Three bosons on a ring with two barriers

Three bosons (ħ = m = 1) move in the continuum on a ring of circumference 6, with −3 ≤ x ≤ 3, in the potential v(x) = 0.2χ[−1.5, −0.5] + 2χ[0.75, 1.25], where χ is 1 on its interval and 0 elsewhere. They have the Gaussian repulsion w(r) = 4 exp(−4r²) along the chord r = (6/π)|sin(πΔx/6)|. E is the lowest level without flux. What does a flux Φ of half a quantum do?

Bounds, including those on one-particle levels, are rounded outwards (lower ones down, upper ones up). Tabulated gaps come from the printed numbers.

The lowest one-particle levels are:
Φ | orbital | free wavenumber | energy to first order in v | certified at least
0 | 1 | 0 | 0 + 0.200 | 0.124
0 | 2, 3 | ±(1/3)π | 0.548 + 0.200 ± 0.147 | 0.604, 0.843
0 | 4, 5 | ±(2/3)π | 2.193 + 0.200 ± 0.131 | 2.260, 2.543
½ | 1, 2 | ±(1/6)π | 0.137 + 0.200 ± 0.151 | 0.179, 0.388
Dropping w gives E ≥ 3 × 0.124 = 0.372.

A preliminary trial state gives E ≤ 1.42. Bazley's inequality w ≥ P[P(w + c)⁻¹P]⁻¹P − c holds for any projection P and shift c > 0. If P keeps the orbital products with energy under the cutoff 1.42 + 3c, all others stay at or above 1.42, and a finite matrix gives the bound. Projected singly, the pairs in the orbitals (1,1,1), even or odd under exchange, would trade means for harmonic means:
pair | number | ⟨w⟩ | 1/⟨1/(w + 0.2)⟩ − 0.2
(1,1) even | 3 | 0.727 | 0.103
First order is about 0.372 + 3 × 0.727 ≈ 2.553. The cutoff 2.02 keeps seven states and gives 0.877. The best trial state's main configurations in the first eight orbitals have these uncertified weights.
orbitals | energy | in that matrix's lowest state | in the best trial state
(1,1,1) | 3 × 0.124 = 0.372 | 0.8759 | 0.6495
(1,2,2) | 0.124 + 2 × 0.604 = 1.332 | 0.0547 | 0.1079
(1,1,3) | 2 × 0.124 + 0.843 = 1.091 | 0.0341 | 0.1013
(1,3,3) | 0.124 + 2 × 0.843 = 1.810 | 0.0167 | 0.0380
(1,1,2) | 2 × 0.124 + 0.604 = 0.852 | 0.0184 | 0.0327
(2,3,4) | 0.604 + 0.843 + 2.260 = 3.707 | left out | 0.0185
(2,2,5) | 2 × 0.604 + 2.543 = 3.751 | left out | 0.0112
all others | – | 0.0002 | 0.0409

Rayleigh–Ritz gives upper bounds, and gaps are relative to w's effect, 1.04.
c | cutoff | states | lower | upper | gap | time
0.2 | 2.02 | 7 | 0.87 | 1.72 | 82% | 20 ms
0.7 | 3.52 | 17 | 1.14 | 1.68 | 52% | 20 ms
2 | 7.42 | 47 | 1.360 | 1.434 | 7.1% | 20 ms
5 | 16.42 | 142 | 1.4082 | 1.4134 | 0.50% | 30 ms
10 | 31.42 | 362 | 1.41163 | 1.41176 | 0.013% | 60 ms
20 | 61.42 | 952 | 1.411675 | 1.411739 | 0.0062% | 0.37 s
At the fixed cutoff 31.42, c = 0.5 gives 1.41089, c = 5 gives 1.41158, c = 10 gives 1.41163 and c = 11 gives only the omitted states' 31.42 − 3 × 11 = −1.58. Altogether 1.411675 ≤ E ≤ 1.411739. Even without w, the enclosures of the orbital energies would leave a gap of 3.3×10⁻⁵.

The same method encloses the other state.
state | bound without w | main orbitals and weight | lower | upper | minus E
lowest level at Φ = ½ | 0.537 | (1,1,1), 30% | 1.686076 | 1.686117 | [0.274337, 0.274442]
The flux raises the ground state by between 0.274337 and 0.274442.

Other repulsions give:
w | ground state at Φ = 0 | at Φ = ½ | shift
0.4 exp(−4r²) | [0.56488, 0.56493] | [0.78380, 0.78382] | [0.21887, 0.21894]
exp(−4r²) | [0.78730, 0.78736] | [1.04946, 1.04950] | [0.26210, 0.26220]
2 exp(−4r²) | [1.05886, 1.05893] | [1.34063, 1.34067] | [0.28170, 0.28181]
6 exp(−4r²) | [1.63223, 1.63235] | [1.89309, 1.89318] | [0.26074, 0.26095]